Bounds from concavity in the spinless t–V model on the zigzag ladder at n = 1/2

Spinless fermions move on an infinite one-dimensional lattice. The bonds are of two types:
  α (first neighbours): j–(j+1)
  β (second neighbours): j–(j+2)
Each site has four bonds.

  H = Σ_bonds [−t T_ij + V q_i q_j],

with T_ij = c†_i c_j + h.c. and q_i = n_i − ½. Here t = 1 and V = 1. There are n = 1/2 fermions per site, and e is the ground-state energy per site. What do energy bounds at other values of V prove about w = ⟨∂H/∂V⟩ per site, in any ground state at V = 1?

Bounds on e and w are rounded outwards (lower ones down, upper ones up). Gaps come from the printed numbers.

Here w = ⟨q_i q_j on α bonds⟩ + ⟨q_i q_j on β bonds⟩, averaged over equivalent terms. The ground state at V = 1 is a trial state at any other V, so e(V) ≤ e(1) + (V − 1)w. A lower bound at a larger V therefore limits w from below, and one at a smaller V from above.

Lower bounds come from Anderson's argument. In a symmetry-averaged state equivalent terms have equal means, so one cell of H − μ Σ q_i has the same mean as any cluster operator h with the same total coefficient for each type of term. That mean is at least the lowest level of h over all particle numbers. The coefficients are optimized on the sites 0 1 2 3 4 5, and then on 0 1 2 3 4 5 6 7 8 9 10 11 12, in 2 s a point. Upper bounds are from matrix-product states of bond dimension up to 56. The gap between the two is given relative to the energy that the upper bound gains over uncorrelated sites, filled at random. These have energy 0.

At V = 1, with sites numbered from 1 as listed, the coefficients on six sites, at μ = 0.43, round to
  h = −0.21(T_12 + T_56)/2 − 0.53(T_23 + T_45)/2 − 0.26 T_34 − 0.43(T_13 + T_46)/2 − 0.57(T_24 + T_35)/2 + 0.05(q_1 q_2 + q_5 q_6)/2 + 0.52(q_2 q_3 + q_4 q_5)/2 + 0.43 q_3 q_4 + 0.39(q_1 q_3 + q_4 q_6)/2 + 0.61(q_2 q_4 + q_3 q_5)/2 − 0.15(q_1 + q_6)/2 + 0.03(q_2 + q_5)/2 − 0.31(q_3 + q_4)/2.
With 0, 1, 2, … fermions the lowest levels are about 0.71, −0.64, −1.000, −1.001, −1.000, −0.52, 0.28. The proved minimum gives e ≥ −1.0008. A separate certificate, not shown, has less rounded coefficients, and its own minimum over all particle numbers gives −1.0005.

At V = 2, the coefficients on six sites, at μ = 0.48, round to
  h = −0.19(T_12 + T_56)/2 − 0.53(T_23 + T_45)/2 − 0.28 T_34 − 0.46(T_13 + T_46)/2 − 0.54(T_24 + T_35)/2 + 0.28(q_1 q_2 + q_5 q_6)/2 + (q_2 q_3 + q_4 q_5)/2 + 0.72 q_3 q_4 + 0.79(q_1 q_3 + q_4 q_6)/2 + 1.21(q_2 q_4 + q_3 q_5)/2 − 0.18(q_1 + q_6)/2 + 0.03(q_2 + q_5)/2 − 0.33(q_3 + q_4)/2.
The levels are about 1.24, −0.60, −1.148, −1.148, −1.144, −0.51, 0.76. The proved minimum gives e ≥ −1.1485. A separate certificate with less rounded coefficients gives −1.1473.

The table's other lower bounds, including all those on 13 sites, come from separate certificates that are not shown. Unless stated otherwise, what follows uses the better lower bound in each row.
V | lower bound, 6 sites | lower bound, 13 sites | upper bound | gap
0 | −0.8779 | −0.8147 | – | –
0.25 | −0.9059 | −0.8377 | – | –
0.5 | −0.9359 | −0.8628 | −0.8405 | 2.7%
0.75 | −0.9674 | −0.8897 | – | –
1 | −1.0005 | −0.9183 | −0.8930 | 2.8%
1.5 | −1.0710 | −0.9805 | – | –
2 | −1.1473 | −1.0488 | −1.0176 | 3.1%
3 | −1.3153 | −1.2013 | – | –
4 | −1.5001 | −1.3740 | – | –

The chords from V = 1 are:
  to 0: w ≤ (−0.8930 + 0.8147) ≤ −0.078
  to 0.25: w ≤ (−0.8930 + 0.8377)/0.75 ≤ −0.073
  to 0.5: w ≤ (−0.8930 + 0.8628)/0.5 ≤ −0.060
  to 0.75: w ≤ (−0.8930 + 0.8897)/0.25 ≤ −0.013
  to 1.5: w ≥ (−0.9805 + 0.8930)/0.5 ≥ −0.175
  to 2: w ≥ (−1.0488 + 0.8930) ≥ −0.156
  to 3: w ≥ (−1.2013 + 0.8930)/2 ≥ −0.155
  to 4: w ≥ (−1.3740 + 0.8930)/3 ≥ −0.161
So −0.155 ≤ w ≤ −0.078, from V = 3 and 0. The trial state has −0.112 (uncertified). With six sites the range is −0.203 to −0.015. The short chord to 1.5 is not the best, and over so small a step the gap 0.0253 amounts to 0.051 in w.

At V = 0.5 the best chords go to 2 and 0: w ≥ (−1.0488 + 0.8405)/1.5 ≥ −0.139 and w ≤ (−0.8405 + 0.8147)/0.5 ≤ −0.051, against −0.098 in the trial state.
At V = 2 the best chords go to 4 and 0.5: w ≥ (−1.3740 + 1.0176)/2 ≥ −0.179 and w ≤ (−1.0176 + 0.8628)/1.5 ≤ −0.103, against −0.137 in the trial state.
These two ranges overlap, so they do not prove that w changes at all. Concavity also fills in the table: e(1.25) is at least the average of −0.9183 and −0.9805, so at least −0.9494, and at most −0.8930 + 0.25 × (−0.078) ≤ −0.9125.